From DQG towards DQG+T1+T2, one inequality at a time: FAlP, (5e, 5o)

The model geometry is linear, with these bond lengths in Å: Al–F 1.65; Al–P 2.15. H is the Coulomb Hamiltonian of 5 electrons in the 5 natural orbitals of a ²B₂ CASSCF/cc-pVDZ solution, with 16 inner orbitals (11 a₁, 3 b₁, 2 b₂) kept full. This finite model is defined by its integrals in double precision, and its lower bounds say nothing about the continuum.

Orbitals (C2v labels; main atomic weights; outer means beyond the valence shells):
1 (b₁), 2 (b₂): F 2pπ
3 (b₂): π(Al–P); P 3p 84%, Al 3p 14%
4 (b₂), 5 (b₁): outer F pπ

The determinant Φ with occupations |22100⟩ and unpaired spins up lies at −682.1159 hartree. E is H's lowest doublet eigenvalue, in millihartree (mEh) from there, and −E will be called the correlation energy. Starting from the DQG lower bound, how much does each short violated inequality of type T1 or T2 buy?

Energy bounds are rounded outwards (lower ones down, upper ones up). The gaps and percentages that follow come from the printed numbers.

⟨H⟩ is linear in the one- and two-electron density matrices (the moments), so its minimum under conditions that every state obeys is a lower bound, here certified in interval arithmetic. The minimizing moments are called the optimum. With annihilators a, occupations n = a†a and their total N, ⟨B†B⟩ ≥ 0 for any linear combination B of monomials aa (D), a†a† (Q) or a†a (G). For aaa (T1) or a†aa (T2), the three-electron terms cancel in ⟨B†B + BB†⟩ ≥ 0. With S_z = S = 1/2, the sum rules are ⟨X(N↑ − 3)⟩ = ⟨X(N↓ − 2)⟩ = ⟨XS₊⟩ = 0 for X = 1 or a†a.

Full CI (39 ²B₂ functions) gives a state Ψ with the leading weights |22100⟩ 0.984, |11111⟩ 0.0074, |20120⟩ 0.0041, |02102⟩ 0.0040 and occupations 1.984, 1.984, 1.000, 0.016, 0.016. Ψ proves E ≤ −47.9306 and is numerically exact, so a lower bound's gap to that is its own slack. DQG gives E ≥ −48.407, a gap of 0.99% of the correlation energy, and DQG+T1+T2 gives E ≥ −48.0196 (0.19%, in 0.7 s). Each step below finds a few monomials that expose a violation in the last optimum, imposes the condition on all their combinations (a small block of its matrix), and minimizes again. Progress is given as a share of the way from DQG to DQG+T1+T2. Moments are uncertified, and those of the DQG optimum include the occupations 1.984, 1.983, 1.000, 0.017, 0.016.

Step 1. The optimum violates T2 on orbitals 1, 2 [F 2pπ] and 4, 5 [outer F pπ]. Take B₁ = a†₄↑a₅↓a₂↓ and B₂ = a†₂↑a₂↓a₁↓ (braces are anticommutators).
rounded mean of | Ψ | DQG
{B₁†, B₁} = n₂↓(1−n₄↑)n₅↓ + (1−n₂↓)n₄↑(1−n₅↓) = n₄↑ − n₂↓n₄↑ + n₂↓n₅↓ − n₄↑n₅↓ | 0.00823 | 0.00847
{B₂†, B₂} = n₁↓(1−n₂↑)n₂↓ + (1−n₁↓)n₂↑(1−n₂↓) | 0.00285 | 0.00274
{B₁†, B₂} = −[n₂↓ + (1−n₂↓)]a†₂↑a†₅↓a₄↑a₁↓ = −a†₂↑a†₅↓a₄↑a₁↓ | 0.00484 | 0.00491
In the last column the cross term's size exceeds the Cauchy–Schwarz limit √(0.00847×0.00274) = 0.00482. For B = 3B₁ − 5B₂, ⟨B†B + BB†⟩ = 9×0.00847 + 25×0.00274 − 30×0.00491 = −0.00257, against 0.00012 in Ψ. Then E ≥ −48.406, up by 0.001, and 0.3% of the way.

Step 2. The optimum violates T2 on orbitals 1, 2 [F 2pπ] and 4, 5 [outer F pπ]. Take B₁ = a†₁↑a₂↓a₂↑ and B₂ = a†₅↑a₄↑a₂↓.
rounded mean of | Ψ | after step 1
{B₁†, B₁} = (1−n₁↑)n₂↑n₂↓ + n₁↑(1−n₂↑)(1−n₂↓) = n₁↑ − n₁↑n₂↑ − n₁↑n₂↓ + n₂↑n₂↓ | 0.00834 | 0.00844
{B₂†, B₂} = n₂↓n₄↑(1−n₅↑) + (1−n₂↓)(1−n₄↑)n₅↑ | 0.00457 | 0.00458
{B₁†, B₂} = −[n₂↓ + (1−n₂↓)]a†₂↑a†₅↑a₄↑a₁↑ = −a†₂↑a†₅↑a₄↑a₁↑ | 0.00604 | 0.00633
In the last column the cross term's size exceeds the Cauchy–Schwarz limit √(0.00844×0.00458) = 0.00622. For B = 2B₁ − 3B₂, ⟨B†B + BB†⟩ = 4×0.00844 + 9×0.00458 − 12×0.00633 = −0.00098, against 0.00201 in Ψ. Then E ≥ −48.403, up by 0.003, and 1.0% of the way.

Step 3. The optimum violates T1 on orbitals 1, 2 [F 2pπ] and 4, 5 [outer F pπ]. Take B₁ = a₄↓a₄↑a₁↑ and B₂ = a₅↑a₄↑a₂↓.
rounded mean of | Ψ | after step 2
{B₁†, B₁} = n₁↑n₄↑n₄↓ + (1−n₁↑)(1−n₄↑)(1−n₄↓) = 1 − n₁↑ − n₄↑ − n₄↓ + n₁↑n₄↑ + n₁↑n₄↓ + n₄↑n₄↓ | 0.00821 | 0.00846
{B₂†, B₂} = n₂↓n₄↑n₅↑ + (1−n₂↓)(1−n₄↑)(1−n₅↑) | 0.00286 | 0.00274
{B₁†, B₂} = [n₄↑ + (1−n₄↑)]a†₁↑a†₄↓a₅↑a₂↓ = a†₁↑a†₄↓a₅↑a₂↓ | −0.00482 | −0.00491
In the last column the cross term's size exceeds the Cauchy–Schwarz limit √(0.00846×0.00274) = 0.00481. For B = 3B₁ + 5B₂, ⟨B†B + BB†⟩ = 9×0.00846 + 25×0.00274 − 30×0.00491 = −0.00266, against 0.00079 in Ψ. Then E ≥ −48.401, up by 0.002, and 1.5% of the way.

Step 4. The optimum violates T2 on orbitals 1, 2 [F 2pπ] and 4, 5 [outer F pπ]. Take B₁ = a†₄↑a₅↓a₂↓ and B₂ = a†₄↑a₄↓a₁↓.
rounded mean of | Ψ | after step 3
{B₁†, B₁} = n₂↓(1−n₄↑)n₅↓ + (1−n₂↓)n₄↑(1−n₅↓) = n₄↑ − n₂↓n₄↑ + n₂↓n₅↓ − n₄↑n₅↓ | 0.00823 | 0.00847
{B₂†, B₂} = n₁↓(1−n₄↑)n₄↓ + (1−n₁↓)n₄↑(1−n₄↓) | 0.00442 | 0.00452
{B₁†, B₂} = [(1−n₄↑) + n₄↑]a†₂↓a†₅↓a₄↓a₁↓ = a†₂↓a†₅↓a₄↓a₁↓ | −0.00601 | −0.00626
In the last column the cross term's size exceeds the Cauchy–Schwarz limit √(0.00847×0.00452) = 0.00619. For B = 2B₁ + 3B₂, ⟨B†B + BB†⟩ = 4×0.00847 + 9×0.00452 − 12×0.00626 = −0.00056, against 0.00058 in Ψ. Then E ≥ −48.396, up by 0.005, and 2.8% of the way.

Step 5. The optimum violates T1 on orbitals 1 [F 2pπ] and 4, 5 [outer F pπ]. Take B₁ = a₅↑a₄↑a₁↓ and B₂ = a₅↑a₄↓a₁↑.
rounded mean of | Ψ | after step 4
{B₁†, B₁} = n₁↓n₄↑n₅↑ + (1−n₁↓)(1−n₄↑)(1−n₅↑) = 1 − n₁↓ − n₄↑ − n₅↑ + n₁↓n₄↑ + n₁↓n₅↑ + n₄↑n₅↑ | 0.00286 | 0.00289
{B₂†, B₂} = n₁↑n₄↓n₅↑ + (1−n₁↑)(1−n₄↓)(1−n₅↑) | 0.00018 | 0.00021
{B₁†, B₂} = [n₅↑ + (1−n₅↑)]a†₁↓a†₄↑a₄↓a₁↑ = a†₁↓a†₄↑a₄↓a₁↑ | 0.00070 | 0.00092
In the last column the cross term's size exceeds the Cauchy–Schwarz limit √(0.00289×0.00021) = 0.00078. For B = B₁ − 3B₂, ⟨B†B + BB†⟩ = 0.00289 + 9×0.00021 − 6×0.00092 = −0.00074, against 0.00028 in Ψ. Then E ≥ −48.389, up by 0.007, and 4.6% of the way.

Step 6. The optimum violates T1 on orbitals 1, 2 [F 2pπ] and 4, 5 [outer F pπ]. Take B₁ = a₅↓a₄↑a₂↓ and B₂ = a₅↓a₅↑a₁↓.
rounded mean of | Ψ | after step 5
{B₁†, B₁} = n₂↓n₄↑n₅↓ + (1−n₂↓)(1−n₄↑)(1−n₅↓) = 1 − n₂↓ − n₄↑ − n₅↓ + n₂↓n₄↑ + n₂↓n₅↓ + n₄↑n₅↓ | 0.00445 | 0.00462
{B₂†, B₂} = n₁↓n₅↑n₅↓ + (1−n₁↓)(1−n₅↑)(1−n₅↓) | 0.00012 | −0.00002
{B₁†, B₂} = [n₅↓ + (1−n₅↓)]a†₂↓a†₄↑a₅↑a₁↓ = a†₂↓a†₄↑a₅↑a₁↓ | −0.00072 | −0.00057
The last column's −0.00002 for B₂ is already impossible, and the cross term makes it worse. For B = B₁ + 5B₂, ⟨B†B + BB†⟩ = 0.00462 − 25×0.00002 − 10×0.00057 = −0.00158, against 0.00025 in Ψ. Then E ≥ −48.382, up by 0.007, and 6.5% of the way.

Step 7. The optimum violates T1 on orbitals 1, 2 [F 2pπ] and 4, 5 [outer F pπ]. Take B₁ = a₄↑a₂↓a₁↓ and B₂ = a₅↓a₁↓a₁↑.
rounded mean of | Ψ | after step 6
{B₁†, B₁} = n₁↓n₂↓n₄↑ + (1−n₁↓)(1−n₂↓)(1−n₄↑) = 1 − n₁↓ − n₂↓ − n₄↑ + n₁↓n₂↓ + n₁↓n₄↑ + n₂↓n₄↑ | 0.00286 | 0.00289
{B₂†, B₂} = n₁↑n₁↓n₅↓ + (1−n₁↑)(1−n₁↓)(1−n₅↓) | 0.00012 | 0.00003
{B₁†, B₂} = −[n₁↓ + (1−n₁↓)]a†₂↓a†₄↑a₅↓a₁↑ = −a†₂↓a†₄↑a₅↓a₁↑ | −0.00057 | −0.00049
In the last column the cross term's size exceeds the Cauchy–Schwarz limit √(0.00289×0.00003) = 0.00029. For B = B₁ + 4B₂, ⟨B†B + BB†⟩ = 0.00289 + 16×0.00003 − 8×0.00049 = −0.00055, against 0.00022 in Ψ. Then E ≥ −48.378, up by 0.004, and 7.5% of the way.

Step 8. The optimum violates T2 on orbitals 1 [F 2pπ] and 4, 5 [outer F pπ]. Take B₁ = a†₄↓a₅↑a₄↑ and B₂ = a†₁↓a₅↑a₁↑.
rounded mean of | Ψ | after step 7
{B₁†, B₁} = n₄↑(1−n₄↓)n₅↑ + (1−n₄↑)n₄↓(1−n₅↑) = n₄↓ − n₄↑n₄↓ + n₄↑n₅↑ − n₄↓n₅↑ | 0.00284 | 0.00285
{B₂†, B₂} = n₁↑(1−n₁↓)n₅↑ + (1−n₁↑)n₁↓(1−n₅↑) | 0.00018 | 0.00019
{B₁†, B₂} = [n₅↑ + (1−n₅↑)]a†₁↓a†₄↑a₄↓a₁↑ = a†₁↓a†₄↑a₄↓a₁↑ | 0.00070 | 0.00082
In the last column the cross term's size exceeds the Cauchy–Schwarz limit √(0.00285×0.00019) = 0.00074. For B = B₁ − 3B₂, ⟨B†B + BB†⟩ = 0.00285 + 9×0.00019 − 6×0.00082 = −0.00036, against 0.00026 in Ψ. Then E ≥ −48.373, up by 0.005, and 8.8% of the way.

Some later steps, taken in the same way:
step | type | the block's lowest eigenvalue | E ≥ | of the way | gap over −E
10 | T1 | −0.000029 | −48.368 | 10% | 0.91%
15 | T1 | −0.000015 | −48.353 | 14% | 0.88%
20 | T1 | −0.000009 | −48.343 | 17% | 0.86%
30 | T1 | −0.000004 | −48.337 | 18% | 0.85%
40 | T2 | −0.000007 | −48.334 | 19% | 0.84%

At step 10, withdrawing the block of step 1, 2, 3, 4, 5, 6, 7 or 8 would cost 0.009, under 0.001, under 0.001, 0.002, 0.003, 0.008, 0.009 or 0.008 mEh. After step 40, the whole matrices still have an eigenvalue of −0.00005 in T1 and −0.00020 in T2.